Temple's inequality by Wick ordering in two dimensions

(a) A particle in two dimensions has H = −∇² + V with V = x⁴ + x²y²/10 + y⁴/2 + x² (ħ²/2m = 1). E₀ is its lowest energy. Enclose E₀ from the mean and variance of H in a Gaussian.
(b) As in (a), with V = x⁴ + x²y²/4 + y⁴/2 + x².
(c) As in (a), with V = x⁴ + x²y² + y⁴/2 + x².

Bounds are rounded outwards (lower ones down, upper ones up), and energy variances are rounded up. Gaps and percentages come from the rounded numbers as printed.

(a) The ground state is unchanged by every reversal of coordinates that keeps V; let E₁ be the next such level. With V₀ = 9x²/4 + 9y²/4,
  V − V₀ = (x² + y²/20 − 5/8)² + (199/400)(y² − 875/398)² − 2225/796
V₀'s first such excited state is the one that grows as x² times its Gaussian, at 3/2 + 3/2 + 3 + 3 = 9, so E₁ ≥ 9 − 2225/796 > 31/5 = ρ. If E₁ ≥ ρ, then (H − E₀)(H − ρ) ≥ 0, so a state of mean energy η < ρ and variance σ² gives Temple's bounds η − σ²/(ρ − η) ≤ E₀ ≤ η.

If a Gaussian φ² gives x the variance α, the Wick powers :x²: = x² − α, :x³: = x³ − 3αx and :x⁴: = x⁴ − 6αx² + 3α² are orthogonal, with ⟨(:xⁿ:)²⟩ = n!αⁿ. Mixed powers are their products. In them, the constant term of Hφ/φ is η and the rest gives σ².

Take φ = e^(−x² − y²/2), with variances (1/4, 1/2). Then
  Hφ/φ = x⁴ + x²y²/10 + y⁴/2 − 3x² − y² + 3
    = :x⁴: + (1/10):x²y²: + (1/2):y⁴: − (29/20):x²: + (21/40):y²: + 93/40
  σ² = (3/32) + (1/10)²(1/16) + (1/2)²(3/2) + (29/20)²(1/8) + (21/40)²(1/2) ≤ 0.87
with 43% of that from :y⁴:. So η = 93/40 and E₀ ≥ 93/40 − 0.87/(31/5 − 93/40) = 13023/6200 > 2.100.

Take φ = e^(−9x²/10 − 3y²/5), with variances (5/18, 5/12). Then
  Hφ/φ = x⁴ + x²y²/10 + y⁴/2 − 56x²/25 − 36y²/25 + 3
    = :x⁴: + (1/10):x²y²: + (1/2):y⁴: − (319/600):x²: − (73/450):y²: + 73/32
  σ² = (625/4374) + (1/10)²(625/11664) + (1/2)²(625/864) + (319/600)²(25/162) + (73/450)²(25/72) ≤ 0.378
with 48% of that from :y⁴:. So η = 73/32 and E₀ ≥ 73/32 − 0.378/(31/5 − 73/32) > 2.184.

So 2.184 ≤ E₀ ≤ 2.282, a gap of 4.4% of the zero-point energy. Numerically (uncertified) E₀ ≈ 2.2478. On the same scale the lower bounds 2.100 and 2.184 miss it by 6.6% and 2.8%, and the upper bounds 2.325 and 2.282 by 3.4% and 1.5%.

(b) With V₀ = 9x²/4 + 9y²/4,
  V − V₀ = (x² + y²/8 − 5/8)² + (31/64)(y² − 67/31)² − 329/124
V₀'s first such excited state is the one that grows as x² times its Gaussian, at 3/2 + 3/2 + 3 + 3 = 9, so E₁ ≥ 9 − 329/124 > 63/10 = ρ.

Take φ = e^(−x² − y²/2), with variances (1/4, 1/2). Then
  Hφ/φ = x⁴ + x²y²/4 + y⁴/2 − 3x² − y² + 3
    = :x⁴: + (1/4):x²y²: + (1/2):y⁴: − (11/8):x²: + (9/16):y²: + 75/32
  σ² = (3/32) + (1/4)²(1/16) + (1/2)²(3/2) + (11/8)²(1/8) + (9/16)²(1/2) ≤ 0.868
with 43% of that from :y⁴:. So η = 75/32 and E₀ ≥ 75/32 − 0.868/(63/10 − 75/32) > 2.124.

Take φ = e^(−5x²/6 − 2y²/3), with variances (3/10, 3/8). Then
  Hφ/φ = x⁴ + x²y²/4 + y⁴/2 − 16x²/9 − 16y²/9 + 3
    = :x⁴: + (1/4):x²y²: + (1/2):y⁴: + (167/1440):x²: − (26/45):y²: + 7389/3200
  σ² = (243/1250) + (1/4)²(81/1600) + (1/2)²(243/512) + (167/1440)²(9/50) + (26/45)²(9/32) ≤ 0.413
with 47% of that from :x⁴:. So η = 7389/3200 and E₀ ≥ 7389/3200 − 0.413/(63/10 − 7389/3200) > 2.205.

So 2.205 ≤ E₀ ≤ 2.310, a gap of 4.6% of the zero-point energy. Numerically (uncertified) E₀ ≈ 2.2679. On the same scale the lower bounds 2.124 and 2.205 miss it by 6.3% and 2.8%, and the upper bounds 2.344 and 2.310 by 3.4% and 1.9%.

(c) With V₀ = 4x² + 9y²/4,
  V − V₀ = (x² + y²/2 − 3/2)² + (1/4)(y² − 3/2)² − 45/16
V₀'s first such excited state is the one that grows as y² times its Gaussian, at 2 + 3/2 + 3 + 3 = 19/2, so E₁ ≥ 19/2 − 45/16 > 33/5 = ρ.

Take φ = e^(−x² − y²/2), with variances (1/4, 1/2). Then
  Hφ/φ = x⁴ + x²y² + y⁴/2 − 3x² − y² + 3
    = :x⁴: + :x²y²: + (1/2):y⁴: − :x²: + (3/4):y²: + 39/16
  σ² = (3/32) + (1/16) + (1/2)²(3/2) + (1/8) + (3/4)²(1/2) ≤ 0.938
with 40% of that from :y⁴:. So η = 39/16 and E₀ ≥ 39/16 − 0.938/(33/5 − 39/16) > 2.212.

Take φ = e^(−9x²/10 − 3y²/5), with variances (5/18, 5/12). Then
  Hφ/φ = x⁴ + x²y² + y⁴/2 − 56x²/25 − 36y²/25 + 3
    = :x⁴: + :x²y²: + (1/2):y⁴: − (47/300):x²: + (79/900):y²: + 229/96
  σ² = (625/4374) + (625/11664) + (1/2)²(625/864) + (47/300)²(25/162) + (79/900)²(25/72) ≤ 0.384
with 47% of that from :y⁴:. So η = 229/96 and E₀ ≥ 229/96 − 0.384/(33/5 − 229/96) > 2.294.

So 2.294 ≤ E₀ ≤ 2.386, a gap of 3.9% of the zero-point energy. Numerically (uncertified) E₀ ≈ 2.3603. On the same scale the lower bounds 2.212 and 2.294 miss it by 6.3% and 2.8%, and the upper bounds 2.438 and 2.386 by 3.3% and 1.1%.